Temple and Lehmann bounds for a sum of two powers in the p wave

In the continuum in three dimensions, H = −∇² + V(r) (ħ = 1, mass ½), with V(r) = √r − 0.2/r. Bound the lowest level E with ℓ = 1, using N-term polynomials in r times r² e^(−0.7r) or in r² times r² e^(−0.1r²) as reduced radial functions. Errors are relative to the kinetic energy.

Bounds are rounded outwards (lower ones down, upper ones up), and Temple's parameter ρ is rounded down. Errors and the gap come from the printed numbers.

Temple's bound, E ≥ ⟨H⟩ − σ²/(ρ − ⟨H⟩) with σ² = ⟨H²⟩ − ⟨H⟩², follows from (H − E)(H − ρ) ≥ 0. It needs a ρ above ⟨H⟩ and no higher than the rest of this sector's spectrum. Interval arithmetic shows V + 2/r² ≥ 3.3466 + 0.03170304/sinh²(0.16r) − 2.03049984 sech²(0.16r). That Pöschl–Teller potential, a constant plus α²s(s − 1)/sinh²(αr) − α²b(b + 1) sech²(αr) with α = 0.16, s = 1.72 and b = 8.42, adds −α²(b − s − 2n)² to that constant for n nodes. It therefore has its second level at 3.3466 − (0.16·4.7)² ≈ 2.7811, so take ρ = 2.78. For reference, node counting gives 2.23317759 < E < 2.23317760, with a kinetic energy near 0.488. The tables give the N-term Ritz upper bound, that state's variance and Temple bound, and Lehmann's lower bound. Brackets give errors from the middle of the node count's interval.

For u = r² e^(−0.7r), Hu/u = 2.6/r − 0.49 + √r. ⟨1/r⟩ = 7/20 = 0.35 and ⟨√r⟩ = 45√35 √π/256 ≈ 1.843238, so ⟨H⟩ ≈ 2.263238. The square is 6.76/r² − 2.548/r + 5.2/√r + 0.2401 − 0.98√r + r, so ⟨H²⟩ ≈ 1.10413 − 0.89180 + 2.98195 + 0.24010 − 1.80637 + 3.57143 ≈ 5.19944 and σ² ≈ 0.07719. Temple subtracts 0.07719/0.5168 ≈ 0.1494.
With u normalized and ru added, the matrices of 1, H and H² are S ≈ [[1, 3.57143], [3.57143, 15.3061]], H ≈ [[2.26324, 8.09129], [8.09129, 36.406]] and G ≈ [[5.19944, 18.3321], [18.3321, 87.7755]]. From the unrounded entries, Ritz's equation is λ² − 5.194963λ + 6.635164 ≈ 0. Lehmann's bound, the best Temple bound in the span, is the root below ρ of det(G − ρH − λ(H − ρS)), here λ² − 8.18764λ + 13.2254 ≈ 0.
N | Ritz | its σ² | its Temple bound | Lehmann
1 | 2.2633 (6.2%) | 0.0772 | 2.113 (25%) | 2.113 (25%)
2 | 2.2632 (6.2%) | 0.0799 | 2.108 (26%) | 2.213 (4.1%)
3 | 2.2389 (1.2%) | 0.00957 | 2.221 (2.5%) | 2.2312 (0.41%)
4 | 2.23362 (0.091%) | 0.00295 | 2.2282 (1.0%) | 2.2315 (0.34%)
6 | 2.23331 (0.027%) | 0.000646 | 2.2321 (0.22%) | 2.23288 (0.061%)
8 | 2.2331807 (0.00064%) | 0.0000518 | 2.233085 (0.019%) | 2.233145 (0.0067%)
At N = 8 (0.1 s), the Ritz state's innermost 1% of probability carries 84% of σ², and its outermost 1% carries 2%. The node count's ρ = 2.804 would take Lehmann's bound to 2.233164 (0.0028%).

For u = r² e^(−0.1r²), Hu/u = −0.2/r + 1 + √r − 0.04r². ⟨1/r⟩ = 4√5/(15√π) ≈ 0.3364177, ⟨√r⟩ ≈ 1.809212 and ⟨r²⟩ = 25/2 = 12.5, so ⟨H⟩ ≈ 2.241928. The square is 0.04/r² − 0.4/r − 0.4/√r + 1 + 2√r + 1.016r − 0.08r² − 0.08r^(5/2) + 0.0016r⁴, so ⟨H²⟩ ≈ 0.005333 − 0.134567 − 0.227988 + 1.000000 + 3.618424 + 3.418004 − 1.000000 − 1.990133 + 0.350000 ≈ 5.03907 and σ² ≈ 0.01283. Temple subtracts 0.01283/0.5381 ≈ 0.02384.
Adding r²u gives S ≈ [[1, 12.5], [12.5, 218.75]], H ≈ [[2.24193, 27.9538], [27.9538, 528.22]] and G ≈ [[5.03907, 62.6566], [62.6566, 1298.32]]. From the unrounded entries, Ritz's equation is λ² − 5.116736λ + 6.445034 ≈ 0. Lehmann's is λ² − 5.550225λ + 7.391088 ≈ 0.
N | Ritz | its σ² | its Temple bound | Lehmann
1 | 2.2420 (1.8%) | 0.0128 | 2.218 (3.1%) | 2.218 (3.1%)
2 | 2.2419 (1.8%) | 0.0129 | 2.217 (3.3%) | 2.218 (3.1%)
3 | 2.23418 (0.21%) | 0.00332 | 2.2280 (1.1%) | 2.2291 (0.84%)
4 | 2.23396 (0.16%) | 0.00273 | 2.2289 (0.88%) | 2.2293 (0.79%)
6 | 2.23336 (0.037%) | 0.00105 | 2.2314 (0.36%) | 2.2316 (0.32%)
8 | 2.233244 (0.014%) | 0.000539 | 2.23225 (0.19%) | 2.23232 (0.18%)
At N = 8 (0.1 s), the Ritz state's innermost 1% of probability carries 62% of σ², and its outermost 1% carries 5%.

With ρ = 2.78, the tables give at best 2.233145 ≤ E ≤ 2.2331807, a gap of 0.0073%.